Seven neutrons in the 0i13/2 shell with a Gaussian force: bounds on the lowest I = 41/2 level

Seven neutrons occupy one j = 13/2 orbit, a finite basis of 14 states, as in the simplest model of ¹⁸⁹Pb on a ¹⁸²Pb core. In MeV,
H = −2 n₀ − 1.4 n₂ − 0.85 n₄ − 0.59 n₆ − 0.49 n₈ − 0.47 n₁₀ − 0.51 n₁₂,
where n_J counts the pairs of angular momentum J = 0, 2, …, 12. The pair energies come, scaled and rounded, from an attraction ∝ exp(−r²/μ²) that is the same in all partial waves, with μ = 1 in units of the oscillator length. Bound E, the lowest of the two levels with total spin I = 41/2.

Bounds are rounded outwards (lower ones down, upper ones up), and the certificate's collected terms down. Gaps and percentages come from the printed numbers.

⟨H⟩ depends only on the mean n_J ≥ 0, so minimizing it under any conditions that every state obeys bounds E from below. There are 7·6/2 = 21 pairs, so E ≥ 21·(−2) = −42. Written as a sum over pairs, I² fixes X = 6 n₂ + 20 n₄ + 42 n₆ + 72 n₈ + 110 n₁₀ + 156 n₁₂ at I(I + 1) + 7·5·j(j + 1) = 1763/4 + 6825/4 = 2147. These sum rules give −21.50, at n₀ ≈ 7.24 and n₁₂ ≈ 13.76.

The square of the rank-k multipole operator (k = 2, …, 13) can't be negative. Recoupled into pairs, it is G_k = 7 + 2 Σ R_k(J) n_J ≥ 0, with R_k(J) = −14{13/2 13/2 J; 13/2 13/2 k} (a 6j symbol). With v particles unpaired (the seniority), the quasi-spin Casimir gives n₀ = (7 − v)(9 − v)/28. The levels divide into 1 with v = 5 and 1 with v = 7, so n₀ ≤ 2/7.

Of these 13 inequalities the minimum violates seven. Each step imposes the violated one that raises the bound most. Only the closest runners-up are named, and bounds come from the unrounded minima.
1. G₃ = 7 − (48620 n₀ + 31603 n₂ + 2105 n₄ − 19994 n₆ − 16654 n₈ + 10725 n₁₀ + 17303 n₁₂)/24310 is −17.3 there. Imposing G₃ ≥ 0 gives E ≥ −14.71, at n₀ ≈ 2.79, n₈ ≈ 8.26 and n₁₂ ≈ 9.95. In its place, G₁₃ (which was −7.5) would give −16.01, G₅ (which was −18) would give −16.59 and n₀ ≤ 2/7 would give −17.57.
2. G₅ = 7 − (184756 n₀ + 39083 n₂ − 81415 n₄ − 2886 n₆ + 64614 n₈ − 60159 n₁₀ + 73931 n₁₂)/92378 is −12.3 there. Imposing G₅ ≥ 0 gives E ≥ −13.42, at n₀ ≈ 1.64, n₆ ≈ 5.70, n₁₀ ≈ 4.84 and n₁₂ ≈ 8.81. In its place, n₀ ≤ 2/7 would give −13.80, G₁₁ (which was −1.4) would give −14.54 and G₉ (which was −3.9) would give −14.62.
3. Imposing n₀ ≤ 2/7 gives E ≥ −13.33, at n₀ = 2/7, n₂ ≈ 0.613, n₄ ≈ 3.88, n₆ ≈ 4.07 and n₁₂ ≈ 12.14. In its place, G₇ (which was −5.0) would give −13.40.
4. G₄ = 7 + (7956 n₀ + 3519 n₂ − 2263 n₄ − 3006 n₆ + 1494 n₈ + 2349 n₁₀ − 3861 n₁₂)/3978 is −9.0 there. Imposing G₄ ≥ 0 gives E ≥ −13.10, at n₀ = 2/7, n₂ ≈ 2.02, n₆ ≈ 4.31, n₈ ≈ 1.31, n₁₀ ≈ 3.90 and n₁₂ ≈ 9.17.
Now all 13 hold. For a certificate, subtract the conditions with rounded multipliers, collect terms, and give all 21 pairs the lowest coefficient:
H ≥ H − 0.2991 G₃ − 0.1013 G₅ − 0.2456 (2/7 − n₀) − 0.04305 G₄ − 0.005547 (X − 2147)
≥ 8.7350 − 1.0397 n₀ − 1.0397 n₂ − 0.9999 n₄ − 1.0397 n₆ − 1.0397 n₈ − 1.0397 n₁₀ − 1.0396 n₁₂
≥ 8.7350 − 21·1.0397 ≥ −13.10.
Leaving out one group at a time, the linear program falls to −17.57 without the odd-rank G_k, to −13.33 without the even-rank G_k and to −13.25 without seniority.

Trial states in this sector bound E from above. The one of seniority 5, with n_J ≈ 0.29, 0.91, 0.91, 1.90, 3.92, 6.06, 7.02, gives E ≤ −12.08. The best I = 41/2 vector in 5 determinants (7 ms), with n_J ≈ 0, 1.34, 1.43, 2.07, 3.19, 5.00, 7.98, gives E ≤ −12.29. (A state of greatest G₂ does as well, to two decimals.) The best vector's excess of 0.81 MeV over −13.10 comes from the certificate's terms (multiplier times value in the unrounded state), led by 0.2991·1.14 for G₃ (42%), 0.1013·2.39 for G₅ (30%), 0.04305·2.22 for G₄ (12%), 0.2456·0.286 for (2/7 − n₀) (9%) and 0.0398·1.43 for n₄ (7%).

For O of the form a†a†a† (T1) or a†a†a (T2), the three-body terms of O†O + OO† ≥ 0 cancel, which leaves 34 matrix conditions on the n_J, of size ≤ 7. Step 4 violates 18, above all T2 at rank 7/2. That one implies −117 n₀ − 33 n₂ + 53 n₄ + 24 n₆ + 144 n₈ − 46 n₁₀ − 31 n₁₂ ≥ 0, where step 4 has −272, and this cut alone gives −13.04. With all 34, a minimum (uncertified) has n_J ≈ 0.29, 1.08, 1.34, 2.15, 3.18, 4.95, 8.01.
conditions | E ≥ | gap | time
sum rules | −21.50 | 602% | <1 ms
linear program | −13.10 | 53% | 1 ms
+ T1 | −13.00 | 46% | 20 ms
+ T2 | −12.47 | 12% | 60 ms
Gaps to the upper bound are shares of the 1.53 MeV spread of the pair energies. So −12.47 ≤ E ≤ −12.29 MeV, with the lower bound from the T2 row, whose own certificate isn't printed.

Adding ⟨H⟩ ≤ −12.29 and extremizing each n_J encloses its mean in the true lowest state.
J | linear program | + T1, T2
0 | 0.00 to 0.29 | 0.00 to 0.29
2 | 0.00 to 2.59 | 0.60 to 1.45
4 | 0.00 to 4.24 | 0.85 to 2.05
6 | 0.00 to 5.01 | 1.89 to 2.89
8 | 0.21 to 6.49 | 2.82 to 3.83
10 | 2.47 to 8.47 | 4.66 to 5.91
12 | 5.83 to 9.58 | 7.26 to 8.15
An average state has n₁₂ = 75/13, so the lowest one has at least 1.2 times as many J = 12 pairs.